Boundary terms in a cluster bound for the t–J model on the body-centred cubic lattice at n = 2/5

Spin-½ electrons move on an infinite three-dimensional lattice, and the operators c are projected so that no site is doubly occupied. The bond vectors, in the lattice basis, are (1,0,0), (0,1,0), (0,0,1), (1,1,1). Each site has eight bonds.

  H = Σ_bonds [−t T_ij + J(S_i·S_j − (1/4) n_i n_j)],

with T_ij = Σ_σ (c†_iσ c_jσ + h.c.), n_i = n_i↑ + n_i↓ and S_i the spin at i. Here t = 1 and J = 0.2. There are n = 2/5 electrons per site, and e is the ground-state energy per site.

Take the cluster 000 011 101 110 111 222, with sites numbered 1 to 6 in that order. Sites are named by position, so 100 is the site at (1,0,0). Which equalities between the means of equivalent operators raise its lower bound on e most, starting from equal weights?

Bounds are rounded outwards (lower ones down, upper ones up). Gaps and percentages come from the printed numbers.

Averaging a ground state over the lattice's symmetries keeps its energy and gives equivalent terms equal means. So if a cluster operator h has the same total coefficient, for each type of term, as one cell of H − μ Σ n_i, then e − 0.4μ = ⟨h⟩, which is at least the lowest level λ of h over all sectors of particle number and Sᶻ. Each bound has its own best μ, and a cluster's means refer to a mixture of the lowest states of h with the right density. The cluster has the bonds 15 25 35 45 56. Equal weights give
  h = −0.8(T_15 + T_25 + T_35 + T_45 + T_56) + 0.16(S_1·S_5 + S_2·S_5 + S_3·S_5 + S_4·S_5 + S_5·S_6) − 0.04(n_1 n_5 + n_2 n_5 + n_3 n_5 + n_4 n_5 + n_5 n_6) − μ[(1/6)(n_1 + n_2 + n_3 + n_4 + n_5 + n_6)],
and e ≥ −2.2920 at μ ≈ 0.78. The largest sector has 90 states. Some of the means that should agree are (uncertified)
  n_1 0.376, n_2 0.376, n_5 0.520, n_6 0.376.

Upper bounds come from trial states. Uncorrelated sites, filled at random, have energy −0.032. A Fermi sea with one fixed spin direction on each site (a net spin of 0.20 per site) gives e ≤ −1.0168. Separate rods holding 7/12 of the bonds, in matrix-product states of bond dimension 50, give e ≤ −0.9698. A gap is the distance from a lower bound to −1.0168, relative to the energy −0.032 + 1.0168 = 0.9848 gained over the uncorrelated sites.

If operators F and G are equivalent in the lattice, a multiple of F − G may be added to h, and the best one forces ⟨F⟩ = ⟨G⟩. Below, operators are averaged over the permutations generated by (3 4) and (2 3). For the type of operator whose means disagree most, among simple ones on up to three orbitals, imposing just the most violated relation gives
  n_5 − n_1, with mean 0.144: e ≥ −2.2914.
Each step below makes such trials and keeps the best, reoptimizing all coefficients. An arrow is a translation, and ~ another symmetry.
step | F | G | their sites | ⟨F⟩, ⟨G⟩ before | both after | lower bound | its rise as a share of the starting gap
1 | n_5 | n_1 | 111 → 000 | 0.520, 0.376 | 0.519 | −2.2914 | 0.05%
2 | n_1 T_25 | n_2 T_15 | 000 011 111 ~ 011 000 111 | 0.288, 0.161 | 0.225 | −2.2703 | 1.7%
3 | T_15 | T_25 | 000 111 ~ 011 111 | 0.606, 0.525 | 0.547 | −2.2523 | 1.4%
4 | n_5 | n_6 | 111 → 222 | 0.435, 0.264 | 0.411 | −2.2353 | 1.3%
5 | n_5 | n_2 | 111 → 011 | 0.411, 0.389 | 0.400 | −2.2281 | 0.6%

At step 2 the largest mismatch, 0.178 between n_5 and n_6, would have gained 0.0054, against 0.0211 for the one kept. Step 2 brings in operators that h did not contain. Rounded to three decimals, which removes steps 2 and 3, the final certificate, at μ = −0.279, adds to h
  0.179(n_5 − n_1) + 0.179(n_5 − n_6) + 0.537(n_5 − n_2).
With 0, 1, 2, … electrons the lowest levels are about 0.00, −1.46, −2.116, −2.116, −2.116, −2.090, −0.20. The proved minimum gives e ≥ −2.1165 − 0.279 × 0.4 = −2.2281.

Optimizing the weights of H's terms imposes 9 relations and gives −2.2281. Whole families, with S_ij = ½ c†_i σ c_j + h.c. (σ being the Pauli matrices), add next to nothing to that. The trials were of T_ij, n_i n_j, S_i·S_j, n_k T_ij, S_k·S_ij, n_k n_i n_j and n_k S_i·S_j, alone and in combination.

The gap 1.2113 of the best bound splits among the terms of H by the difference of their uncertified means:
term | coefficient per site | mean in the bound | in the best trial state | part of the gap
T_ij | −4 | 0.539 | 0.254 | 1.140
S_i·S_j | 0.8 | −0.060 | 0.036 | 0.077
n_i n_j | −0.2 | 0.112 | 0.144 | −0.006

Result: −2.2281 ≤ e ≤ −1.0168, a gap of 123%. The lower bound comes from step 5, as worked above.